The low levels of He₃H₇¹²⁺ as a piece of the honeycomb lattice

Nuclei 1–10, of charges 2, 2, 1, 1, 1, 1, 2, 1, 1, 1, are fixed in the xy plane at (0,0), (0,6), (1,1), (1,3), (1,5), (3,1), (3,3), (3,5), (4,2) and (4,4), with x in units of 0.25 and y in units of 0.25√3. An electron in ℝ³, at distances r₁, …, r₁₀ from them, has H = −½Δ − 2/r₁ − 2/r₂ − 1/r₃ − 1/r₄ − 1/r₅ − 1/r₆ − 2/r₇ − 1/r₈ − 1/r₉ − 1/r₁₀ in atomic units. Which levels lie below −8, and in what order?

Bounds are rounded outwards (lower ones down, upper ones up). Gaps come from the printed bounds.

The point group C₂v makes the sites within {1,2}, {3,5}, {6,8} and {9,10} equivalent. Its 4 symmetry sectors are named here by a function that belongs to each, about the centroid, (s) being the invariant one. The second level of (s) is called 2(s). One s orbital on each of the 10 sites spans 6×(s) and 4×(y), and the 30 p orbitals span 10×(s), 10×(y), 6×(z) and 4×(yz).

The table gives the distances Rᵢⱼ and, from their unrounded values, the potential of the other charges Zⱼ and ⟨H⟩ (rounded up) in each nucleus's own 1s orbital.
site | to 1,2 | to 3,5 | to 4 | to 6,8 | to 7 | to 9,10 | Σ Zⱼ/Rᵢⱼ | 1s energy
1 | 2.60 | 0.5, 2.18 | 1.32 | 0.866, 2.29 | 1.5 | 1.32, 2 | 8.16 | −9.48
3 | 0.5, 2.18 | 1.73 | 0.866 | 0.5, 1.80 | 1 | 0.866, 1.5 | 13.0 | −8.69
4 | 1.32 (×2) | 0.866 (×2) | – | 1 (×2) | 0.5 | 0.866 (×2) | 13.6 | −9.37
6 | 0.866, 2.29 | 0.5, 1.80 | 1 | 1.73 | 0.866 | 0.5, 1.32 | 12.4 | −8.63
7 | 1.5 (×2) | 1 (×2) | 0.5 | 0.866 (×2) | – | 0.5 (×2) | 13.0 | −13.0
9 | 1.32, 2 | 0.866, 1.5 | 0.866 | 0.5, 1.32 | 0.5 | 0.866 | 13.4 | −8.93

By Birman–Schwinger, the levels below −(4)²/2 are as many as the eigenvalues above 4 of Σ ZᵢPᵢₙ/n, where Zᵢ is site i's charge and Pᵢₙ projects on its shell n of Sturmians (hydrogen orbitals with exponent 4) in the inner product of −½Δ + 8. Past shell N, replacing 1/n by 0 can only lower that count, and by 1/(N+1) only raise it. The larger count is finite once 13/(N+1) < 4, from N = 3 on. Interval arithmetic gives these numbers of levels in each sector, and of states in all:
N | (s) | (y) | (z) | others | states | time
2 | ≥1 | ≥0 | ≥0 | ≥0 | ≥1 | 20 ms
3 | 1–6 | 1–4 | 0–1 | 0–1 | 2–12 | 60 ms
4 | 2–4 | 1–2 | 0–1 | 0 | 3–7 | 80 ms
6 | 3 | 1–2 | 1 | 0 | 5–6 | 0.2 s
8 | 3 | 2 | 1 | 0 | 6 | 0.8 s
So exactly 6 states, not counting spin, lie below −8.

Moving the exponent from 4 until a count changes encloses each level E.
level | N=4 (0.4 s) | N=6 (0.5 s) | N=9 (3.0 s) | functions | last gap/(−E)
1(s) | [−14.6, −12.4] | [−14.21, −13.82] | [−14.150, −14.087] | 850 | 0.4%
2(s) | [−11.6, −8.2] | [−10.67, −9.74] | [−10.50, −10.32] | 850 | 2%
3(s) | [−9.73, −7.14] | [−9.29, −8.62] | [−9.200, −9.121] | 850 | 0.9%
1(y) | [−12.3, −9.4] | [−11.64, −10.94] | [−11.536, −11.442] | 800 | 0.8%
2(y) | [−10.1, −6.0] | [−8.98, −7.70] | [−8.73, −8.48] | 800 | 3%
1(z) | [−8.85, −7.32] | [−8.62, −8.38] | [−8.584, −8.560] | 620 | 0.3%
Of 11 pairs of levels in different sectors, these columns order 4, 8 and 10. N = 9 proves 1(s) < 1(y) < 2(s) < 3(s) < (2(y), 1(z), overlapping).

The counts are also what Lehmann's method needs. If (H−λ)(H+8) is negative on the span of m independent trial functions of a sector, the top m of its counted levels lie above λ. With Ritz's upper bounds, even-tempered s, p, d and f Gaussians of that symmetry give
1(y) in [−11.512195, −11.512157] and 2(y) in [−8.65922, −8.65904] (492 functions, 178 s);
1(z) in [−8.58071, −8.57987] (244 functions, 76 s).
Taking the better of each pair of bounds, 1(s) < 1(y) < 2(s) < 3(s) < 2(y) < 1(z).

The first excitation, to 1(y), costs between 2.57 and 2.64.

With all lengths times 0.5, N = 9 gives 1(s) in [−23.171, −23.139], 1(y) in [−17.320, −17.258], 2(s) in [−14.402, −14.332], 3(s) in [−11.852, −11.787], 2(y) in [−9.975, −9.875] and 1(z) in [−12.395, −12.383]. So on the way 3(s) crosses 1(z) and 2(y) crosses 1(z).